The best shape of cluster for the spinless t–V model on the square bilayer at n = 1/2

Spinless fermions move on an infinite two-dimensional lattice with sites A and B in each cell. Each cell's bonds, with the far end's cell offset in brackets, are of two types:
  α: A–A(1,0), B–B(1,0), A–A(0,1), B–B(0,1), with t = 1, V = 4
  β (between the layers): A–B, with t = 0.7, V = 2.8
Each site has five bonds.

  H = Σ_bonds [−t T_ij + V q_i q_j],

with T_ij = c†_i c_j + h.c. and q_i = n_i − ½. There are n = 1/2 fermions per site, or 1 per cell, and e is the ground-state energy per site.

Which of these clusters of five sites gives the highest lower bound on e? Sites are named by position, so B10 is site B of cell (1,0).
  (a) A00 B00 A01 A11 B11
  (b) A00 B00 A01 A11 A12
  (c) A01 B01 A02 A10 A11
  (d) A01 B01 A10 A11 A12
  (e) A00 A01 B01 A02 A11
  (f) A00 A01 B01 A02 B11
  (g) A00 B00 A01 B10 A11
  (h) A00 B00 A01 B01 A10
  (i) A00 B00 A01 A10 A11

Bounds are rounded outwards (lower ones down, upper ones up). Gaps come from the printed numbers.

Averaging a ground state over the lattice's symmetries keeps its energy and gives equivalent terms equal means. All sites are equivalent. So if a cluster operator h has the same total coefficient, for each type of term, as one cell of H, then 2e = ⟨h⟩, which is at least the lowest level λ of h over all sectors of particle number. Particle–hole symmetry makes a chemical potential unnecessary. A cluster's means refer to the lowest state of h, or to a mixture if there are several. A cell has four α bonds and one β bond, so with the sites numbered as listed, equal weights are:
cluster | bonds | shape | weight of a bond (α, β) | of a site
(a) | α 13 34, β 12 45 | path | 2, 1/2 | 2/5
(b) | α 13 34 45, β 12 | path | 4/3, 1 | 2/5
(c) | α 13 15 45, β 12 | tree | 4/3, 1 | 2/5
(d) | α 14 34 45, β 12 | tree | 4/3, 1 | 2/5
(e) | α 12 24 25, β 23 | star | 4/3, 1 | 2/5
(f) | α 12 24 35, β 23 | tree | 4/3, 1 | 2/5
(g) | α 13 24 35, β 12 | path | 4/3, 1 | 2/5
(h) | α 13 15 24, β 12 34 | 4-ring, one dangling site | 4/3, 1/2 | 2/5
(i) | α 13 14 35 45, β 12 | 4-ring, one dangling site | 1, 1 | 2/5

Upper bounds come from trial states. Uncorrelated sites, filled at random, have energy 0. A Hartree–Fock state in a doubled cell (densities that differ by up to 0.96 on equivalent sites) gives e ≤ −2.4956. Separate strips holding 13/15 of the bonds, in matrix-product states of bond dimension 50, give e ≤ −2.1660. A gap is the distance from a lower bound to −2.4956, relative to the energy 2.4956 gained over the uncorrelated sites.

N lists the particle numbers in one optimal mixture, with uncertified probabilities.
cluster | equal weights | optimized weights | gap | N | seconds
(a) | −3.0892 | −3.0892 | 24% | 2 (0.50), 3 (0.50) | <0.1
(b) | −3.1008 | −3.0211 | 21% | 2 (0.50), 3 (0.50) | <0.1
(c) | −3.0644 | −2.8825 | 16% | 1 (0.01), 2 (0.49), 3 (0.49), 4 (0.01) | <0.1
(d) | −2.8760 | −2.8467 | 14% | 2 (0.50), 3 (0.50) | <0.1
(e) | −2.7335 | −2.7335 | 9.5% | 1 (0.50), 4 (0.50) | <0.1
(f) | −3.2238 | −2.9454 | 18% | 1 (0.04), 2 (0.46), 3 (0.46), 4 (0.04) | <0.1
(g) | −3.2546 | −3.0877 | 24% | 2 (0.50), 3 (0.50) | <0.1
(h) | −3.2172 | −2.9394 | 18% | 1 (0.03), 2 (0.47), 3 (0.47), 4 (0.03) | <0.1
(i) | −2.7856 | −2.7519 | 10% | 2 (0.499), 3 (0.499), others (0.002) | <0.1

Cluster (e) is best either way. More bonds do not settle it: (h) has 5, against 4 in (e). Reweighting helps (f) most, by 0.2784.

The weights of (i) round to
  h = −2.3(T_13 + T_14)/2 − 1.7(T_35 + T_45)/2 − 0.7 T_12 + 16.62(q_1 q_3 + q_1 q_4)/2 − 0.62(q_3 q_5 + q_4 q_5)/2 + 2.8 q_1 q_2.
With 0, 1, 2, … fermions the lowest levels are about 4.70, −5.502, −5.504, −5.504, −5.502, 4.70. The proved minimum gives e ≥ −5.5037/2 ≥ −2.7519.

For (e) the weights round to
  h = −4(T_12 + T_24 + T_25)/3 − 0.7 T_23 + 16(q_1 q_2 + q_2 q_4 + q_2 q_5)/3 + 2.8 q_2 q_3.
The levels are about 4.70, −5.467, −4.40, −4.40, −5.467, 4.70. The proved minimum gives e ≥ −5.4670/2 = −2.7335.

The gap 0.2379 of (e) splits among the terms of H by the difference of their uncertified means:
term | coefficient per site | mean in the bound | in the best trial state | part of the gap
T_ij on α bonds | −2 | 0.3229 | 0.1269 | 0.392
T_ij on β bonds | −0.35 | 0.1450 | 0.0811 | 0.022
q_i q_j on α bonds | 8 | −0.2184 | −0.2358 | −0.139
q_i q_j on β bonds | 1.4 | −0.2070 | −0.2334 | −0.037

Two shapes can share H, each adding its own λ. Pairing (e) with (i) gives −2.7333, and pairing it with (a), (b), (c), (d), (f), (g) or (h) gains nothing at this precision.

Result: −2.7333 ≤ e ≤ −2.4956, a gap of 9.5%. The lower bound comes from pairing (e) with (i), by a separate certificate that is not shown.

With V tripled, the optimized bounds become (a) −7.3374, (b) −7.2760, (c) −7.2133, (d) −7.2181, (e) −7.1903, (f) −7.2751, (g) −7.3234, (h) −7.2713 and (i) −7.1994, so the lead is unchanged.